Onsager's lower bound for Br¹⁵⁺

Br¹⁵⁺ (calcium-like bromine) has 20 electrons and a fixed nucleus, with H = Σᵢ(−½∇ᵢ² − 35/rᵢ) + W (continuum, nonrelativistic, atomic units), where W sums 1/rᵢⱼ over 190 pairs. Bound its lowest energy E by replacing W with a one-electron potential.

Bounds are rounded outwards (lower ones down, upper ones up). Gaps and percentages come from the printed numbers.

The Hartree–Fock determinant [Ar] 3d² ³F gives E ≤ −2462.5. Its repulsion, 587.9, is a spherical Hartree energy of 662.0 less X = 74.1 for exchange and self-interaction. Dropping W leaves hydrogenic shells with 2, 8 and 10 electrons, so E ≥ −35²(2/2 + 8/8 + 10/18) ≥ −3130.6.

Smear each electron into a unit cloud ∝ exp(−|x − xᵢ|²/s²). By Newton's theorem two clouds repel by at most 1/rᵢⱼ, and the 20 clouds minus any screening charge σ have positive Coulomb energy, a square that we drop. If σ is a sum of Gaussians with charges q and radii a,

W ≥ Σᵢu(rᵢ) − D,  u(r) = Σq erf(r/√(a² + s²))/r − 1/(√(2π)s),  D = ΣΣqq′/√(π(a² + a′²)).

The electrons are now independent, so E is at least the sum of the 20 lowest levels of −½∇² − 35/r + u, less D. One Gaussian, with q = 17.5, a = 0.22 and s = 0.088, makes u = 17.5 erf(r/√0.056144)/r − 1/(0.088√(2π)) and D = 17.5²/(0.22√(2π)) ≤ 555.35. Sturm counts bound the levels from below, per electron: 1s² −534.88, 2s² −88.24, 2p⁶ −84.81, 3s² −30.23, 3p⁶ −28.21, 3d² −23.53, so E ≥ −2031.88 − 555.35 ≥ −2587.3.

Mean radii run from 0.044 to 0.51, so let each electron take, at each r, the allowed s that makes u largest. Each row refits the parameters (the first four rows start from the later ones), and its gap is measured from −2462.5.

Gaussians in σ | total charge | allowed widths | E ≥ | gap | gap/X | seconds
1 | 17.5 | 0.088 | −2587.3 | 124.8 | 1.68 | 0.4
3 | 20 | 0.078 | −2569.5 | 107.0 | 1.44 | 0.2
3 | 20.03 | 0.054, 0.15 | −2542.0 | 79.5 | 1.07 | 0.3
3 | 20.1 | 0.041, 0.076, 0.18 | −2535.2 | 72.7 | 0.981 | 0.3
1 | 16.7 | all | −2559.4 | 96.9 | 1.31 | 0.2
2 | 19.5 | all | −2530.9 | 68.4 | 0.923 | 0.2
3 | 19.8 | all | −2528.7 | 66.2 | 0.893 | 0.7

Of the first row's gap, more Gaussians alone remove 14%, free widths alone 22%, and both 47%.

With the single width 0.078, (q, a) = (1.4, 0.083), (6.9, 0.14), (11.7, 0.42) gives D ≤ 591.03 and, per electron, the lower bounds 1s² −526.63, 2s² −86.76, 2p⁶ −82.19, 3s² −28.25, 3p⁶ −26.28, 3d² −22.18, so E ≥ −1978.46 − 591.03 ≥ −2569.5.

The last row's (q, a) = (2, 0.045), (6.8, 0.14), (11, 0.43) gives D ≤ 627.91 (the unrounded sum of self-energies near 35.5, 132, 112 and cross terms near 104, 57.4, 187). At a few radii, with one term for each Gaussian and the smeared electron's self-energy last, adding the terms as rounded:

r | best s | u(r) | screened charge 35 − ru
0.02 | 0.030 | 40 + 53 + 29 − 13 = 109 | 32.8
0.05 | 0.037 | 31.0 + 51.0 + 28.6 − 10.8 = 99.8 | 30.0
0.1 | 0.055 | 19.1 + 44.4 + 28.1 − 7.3 = 84.3 | 26.6
0.2 | 0.090 | 10.0 + 31.0 + 26.4 − 4.4 = 63.0 | 22.4
0.5 | 0.20 | 4.00 + 13.55 + 19.01 − 1.99 = 34.57 | 17.7
1 | 0.44 | 2.00 + 6.79 + 10.76 − 0.91 = 18.64 | 16.4

Its lowest levels, beside those of the bare nucleus:

subshell | electrons | −35²/2n² | level ≥ | running sum
1s | 2 | −613 | −510.81 | −1021.62
2s | 2 | −153 | −84.45 | −1190.52
2p | 6 | −153 | −78.94 | −1664.16
3s | 2 | −68.1 | −25.97 | −1716.10
3p | 6 | −68.1 | −23.96 | −1859.86
3d | 2 | −68.1 | −20.46 | −1900.78

So E ≥ −1900.78 − 627.91 ≥ −2528.7, and the gap of 66.2 is 2.7% of the upper bound's size and 11% of the repulsion. Deleting each Gaussian in turn, without refitting, costs 34, 149 and 118.

Evaluating each step in the determinant splits the gap (uncertified):

source | first row | last row
smearing | 61.6 | 29.6
square: clouds about their spherical mean | 44.2 | 35.7
square: that mean minus σ | 15.2 | 0.2
the rest: orbital relaxation, mesh and rounding | 3.8 | 0.7

The hole energy, u minus the potential of σ, stands in for exchange. Per electron:

orbital | ⟨r⟩ | s there | exchange | hole energy | ratio
1s | 0.044 | 0.035 | −11.9 | −18.1 | 1.5
2s | 0.19 | 0.086 | −4.32 | −7.62 | 1.8
2p | 0.17 | 0.079 | −4.21 | −8.52 | 2.0
3s | 0.51 | 0.21 | −1.79 | −3.34 | 1.9
3p | 0.50 | 0.20 | −1.59 | −3.43 | 2.2
3d | 0.46 | 0.19 | −1.66 | −3.49 | 2.1

Summed over the determinant's electrons, hole energies overshoot exchange by 12, 32 and 18 in shells n = 1, 2 and 3. The gap is 3.4 times the 3d orbital's binding energy, 19.6, far too coarse for ionization energies.